Diffusion coefficient of an exclusion process with neighbour-dependent hopping

Each site of an infinite chain is empty (0) or holds a particle (1). Strings of adjacent sites change at these rates:
0100 ⇌ 0010: 1 both ways
0101 ⇌ 0011: 2 both ways
1100 ⇌ 1010: 2 both ways
In equilibrium the sites are independent, and 0, 1 have probabilities 1/2, 1/2. Particles are conserved, so there is no gap: if nothing else is conserved, hydrodynamics predicts that a wave of small wave number k relaxes at the rate Dk². Bound the Green–Kubo coefficient D.

Bounds are rounded outwards (lower ones down, upper ones up). Percentages come from the printed bounds, and the one after “at least” is rounded down.

The density is 1/2, and the particle number's variance per site is χ = 1/4. By the Varadhan–Spohn formula, Dχ is the infimum of ΣPc(d + δG)². The sum is over the forward moves, of probability P, rate c and particle displacement d, and δG is the change in any weighted count G of local patterns. G = 0 gives Dχ ≤ (1/16) + (1/16)(2) + (1/16)(2) = 5/16, so D ≤ 5/4.

Upper bounds. Let N count a pattern, with * for any site. Scaling one count optimally removes b²/A, where b = ΣPc·d·δG and A = ΣPc·δG². For G = N(1*11) − N(11*1), the flux Pc splits by (d, δG) as (1, −1): 9/64, (1, 0): 33/256, (1, 1): 5/128, (1, 2): 1/256. The distinct gains from a pattern of up to 4 sites that contains no 0, alone or less its mirror image:
G | b | A | D ≤
N(1*11) | −3/64 | 7/64 | 1.170
N(1*11) − N(11*1) | −3/32 | 25/128 | 1.070

Lower bounds. Take other reversible rates a, of either sign, on the same moves, such that forward minus backward rates in a window equal h(window less its last site) − h(window less its first). Then ΣPa·δG = 0 for every G, and Cauchy–Schwarz gives Dχ ≥ (ΣPad)²/Σ(Pa²/c).
With each rule padded to 4 sites, take a = 2 for 0100→0010, 1 for 0101→0011, 1 for 1100→1010. Then h = 2[*1*] − [*11] + [1*1] − [11*], where brackets test a pattern. So Dχ ≥ (1/4)²/(5/16), and D ≥ 4/5.
With each rule padded to 6 sites, take a = 1 for 001000→000100, 2 for 001001→000101, 2 for 101000→100100, 3 for 101001→100101, 1 for 001010→000110, 1 for 001011→000111, 2 for 101010→100110, 2 for 101011→100111, 1 for 011000→010100, 2 for 011001→010101, 1 for 111000→110100, 2 for 111001→110101. Then h = [**1**] + [**1*1] − [**111] − [*1**1] + [*1*1*] + [*1*11] − [*111*] − [1**1*] + [1*1**] + [11*1*] − [111**]. So Dχ ≥ (5/16)²/(7/16), and D ≥ 25/28.

Optimizing over all patterns, or all such rates, within a window:
sites | independent choices of a | D ≥ | D ≤ | seconds
2 | – | – | 1.250 | <0.01
3 | – | – | 1.250 | <0.01
4 | 1 | 0.8000 | 1.070 | <0.01
5 | – | – | 1.068 | 0.01
6 | 2 | 0.8947 | 1.059 | 0.03
7 | – | – | 1.057 | 0.1
8 | 5 | 1.030 | 1.056 | 0.6
10 | 14 | 1.044 | – | 1

So 1.044 ≤ D ≤ 1.056, a width of 1.1% of the upper bound. The uncorrelated estimate G = 0 is too high by at least 18%. With the same rates at other densities (a on 8 sites, G on 7):
density | bound from G = 0 | D ≥ | D ≤
1/10 | 1.170 | 1.139 | 1.142
1/4 | 1.313 | 1.181 | 1.197
3/4 | 0.8125 | 0.6989 | 0.7074
9/10 | 0.3700 | 0.3450 | 0.3459